Heat-bath dynamics of a solid-on-solid interface between two walls

Each site of an infinite chain has a height from 0 to 2. There may be no step of size 2. All allowed configurations have equal weight. At rate 1 each site is redrawn given all the others. Bound the generator's gap Δ in equilibrium.

All bounds are rounded outwards (lower ones down, upper ones up). The percentage width comes from the printed bounds, as does the percentage after “at least”, which is rounded down.

Minus the generator is H = Σhᵢ, with projectors hᵢ = 1 − (conditional average over site i). In each context, with a dot for that site, the odds of 0:1:2 are
1:1:0 in 0·0 0·1 1·0
1:1:1 in 1·1
0:1:1 in 1·2 2·1 2·2
Elsewhere its value is forced.
The moves connect all fillings of 2 or more sites, so only constants are invariant.

Path coupling gives Δ ≥ κ if a one-site difference between two copies always heals faster, by κ, than it spreads. The same update rule extends to forbidden configurations, so the copies may pass through those. The difference heals at rate 1, and spreads at the total variation by which it shifts a neighbour's law. When the site beyond is 0, 1, 2, that is:
difference | either side | worst total
0/1 | 0, 1/3, 1/2 | 1
0/2 | 1/2, 1/2, 1/2 | 1
1/2 | 1/2, 1/3, 0 | 1
So κ = 1 − 1 = 0, which fails.

On 2 free sites (in parentheses) between fixed ones, the nonzero blocks of H are
0(00,01,10,11)0 (and 1 more with this spectrum): [[2,−1,−1,0], [−1,2,0,−1], [−1,0,2,−1], [0,−1,−1,2]]/2, eigenvalues 0, 1 (×2), 2
0(00,01,10,11,12)1 (and 3 more with this spectrum): [[6,−3,−3,0,0], [−3,6,0,−3,0], [−3,0,7,−2,−2], [0,−3,−2,7,−2], [0,0,−2,−2,4]]/6, characteristic polynomial x(x − 1)(x − 2)(6x² − 12x + 5), eigenvalues 0, (6 − √6)/6, 1, (6 + √6)/6, 2
0(01,11,12)2 (and 1 more with this spectrum): [[1,−1,0], [−1,2,−1], [0,−1,1]]/2, eigenvalues 0, 1/2, 3/2
1(00,01,10,11,12,21,22)1: [[6,−3,−3,0,0,0,0], [−3,7,0,−2,0,−2,0], [−3,0,7,−2,−2,0,0], [0,−2,−2,8,−2,−2,0], [0,0,−2,−2,7,0,−3], [0,−2,0,−2,0,7,−3], [0,0,0,0,−3,−3,6]]/6, eigenvalues 0, 1/2, 5/6, 7/6, 3/2, …

A short certificate, checked exactly, is M = 0.5{h₁,h₂} + 0.5{h₂,h₃} + {h₁,h₃} + ΣᵢΣ_P aᵢ(P) Pᵢ ≥ 0, where h = ΣP, with one projector P for each context:
context | a₁, a₂, a₃ | 1 − Σa
0·0, 2·2 | 0.1, 0.55, 0.13 | 0.22
0·1, 2·1 | 0.2, 0.5, 0.08 | 0.22
1·0, 1·2 | 0.1, 0.48, 0.2 | 0.22
1·1 | 0.23, 0.31, 0.24 | 0.22
The anticommutators have total weight 1 at each distance up to 2, as in H², and farther terms commute and have products ≥ 0. So the translates of M add up to at most H² − 0.22H, and Δ ≥ 0.22.

The transfer matrix on 0, 1, 2 is [[1,1,0], [1,1,1], [0,1,1]]. From (x − 1)(x² − 2x − 1) = 0 its top eigenvalue is 1 + √2, with eigenvector (1, 1.414, 1). Unrounded, these give P(00) = 0.104, P(01) = 0.146, P(10) = 0.146, P(11) = 0.207, P(12) = 0.146, P(21) = 0.146, P(22) = 0.104, which add up to 1 before rounding.

Upper bounds. A test function Σₓe^(ikx)uₓ gives Δ ≤ f/S, its Dirichlet form over its variance, per site. Below, [w] is 1 where the string w occurs and 0 elsewhere. For u = height at k = 0, f sums probability × rate × |change|² over one direction of each move that contributes: 0(1→0)0 0.04289 × 1/2 × 1; 0(1→0)1 0.06066 × 1/2 × 1; 1(1→0)0 0.06066 × 1/2 × 1; 1(1→0)1 0.08579 × 1/3 × 1; 1(2→0)1 0.08579 × 1/3 × 4; 1(2→1)1 0.08579 × 1/3 × 1; 1(2→1)2 0.06066 × 1/2 × 1; 2(2→1) 0.1036 × 1/2 × 1. S is the Fourier sum of the covariances at all distances, and both come from unrounded values. The best few distinct bounds from each length of string, with k the best multiple of π/2 or π/3 for each u:
u | mean | covariance at distance 0, 1, … | k | S | f | Δ ≤
height | 1.00 | 0.500, 0.207, 0.0858 | 0 | 1.207 | 0.3358 | 0.279
[0] | 0.250 | 0.188, 0.0411, 0.0233 | 0 | 0.3460 | 0.1393 | 0.403
[1] | 0.500 | 0.250, −0.0429, 0.00736 | π | 0.3536 | 0.2214 | 0.627
[0] − [1] | −0.250 | 0.688, −0.0447, 0.0380 | π | 0.847 | 0.582 | 0.688
[00] | 0.104 | 0.0928, 0.0322, 0.00704 | 0 | 0.18436 | 0.14645 | 0.795
[01] | 0.146 | 0.125, −0.0214, 0.00368 | 0 | 0.0884 | 0.0786 | 0.890
[001] | 0.0607 | 0.0570, −0.00368, −0.00368 | 0 | 0.0433 | 0.0466 | 1.08
[012] | 0.0429 | 0.0411, −0.00184, −0.00184 | π | 0.0440 | 0.0464 | 1.06
Optimizing u on 2, 3, 4, 5, 6 sites (4, 10, 24, 58, 140 parameters, 0.1 s) gives Δ ≤ 0.278, 0.26790, 0.26767, 0.26765, 0.26765 at k = 0.

Lower bounds. Let εₘ be the least nonzero level of m consecutive terms with the worst fixed boundary. Terms more than 1 apart commute, so their products are ≥ 0, and ‖h‖ ≤ 1. Squaring the block and adding its translates, as Knabe did, then gives Δ ≥ (mεₘ − 1)/(m − 1). Gosset and Mozgunov's weights j(m + 1 − j) on the terms give (28/27)(ε₆ − 3/28) at m = 6. More flexibly, a semidefinite program makes Σᵢⱼhᵢhⱼ/(m − |i − j|) − γΣhᵢ/m + Y⊗1 − 1⊗Y ≥ 0 on the block, where Y acts on the excited states of m − 1 terms, within each class of strings that they connect. Over all translates Y cancels and only distant products are missing, so H² ≥ γH and Δ ≥ γ.
m | largest matrix | εₘ ≥ | that boundary | Knabe | Gosset–Mozgunov | unknowns in Y | γ | seconds
2 | 7 | 1/2 | 0…2 | none | none | 9 | none | 0.02
3 | 17 | 0.3999 | 1…1 | 0.0998 | 0.138 | 79 | 0.247 | 0.04
4 | 41 | 0.3549 | 1…1 | 0.139 | 0.184 | 528 | 0.2657 | 0.2
5 | 99 | 0.3309 | 1…1 | 0.163 | 0.205 | 3244 | 0.26747 | 7
6 | 239 | 0.3157 | 1…1 | 0.178 | 0.216 | – | not run | 0.09

What mattered at m = 4. Each version of that inequality is limited by a worst block state (uncertified), whose products at distance 0, 1, … add up to about the best γ, in units of its energy. With Y = 0 it has 15, 35, 35, 15% of its energy on successive terms, whereas Y forces equal shares.
version | % of its energy in the leading contexts | products by distance | γ
Y = 0 | 1·1: 57.6, 0·1: 8.4, 1·0: 8.4, 1·2: 8.4, the rest: 17.2 | 1.000, −0.880, 0.035, 0.0003 | 0.155
no products beyond distance 1 | 1·1: 53.0, 0·1: 9.7, 1·0: 9.7, 1·2: 9.7, the rest: 17.9 | 1.000, −0.836 | 0.164
full | 1·1: 54, 0·1: 9, 1·0: 9, 1·2: 9, the rest: 19 | 1.000, −0.765, 0.031, 0.0003 | 0.2657

So 0.26747 ≤ Δ ≤ 0.26765, a width of 0.067% of the upper bound. The level ε₆ exceeds Δ by at least 17%.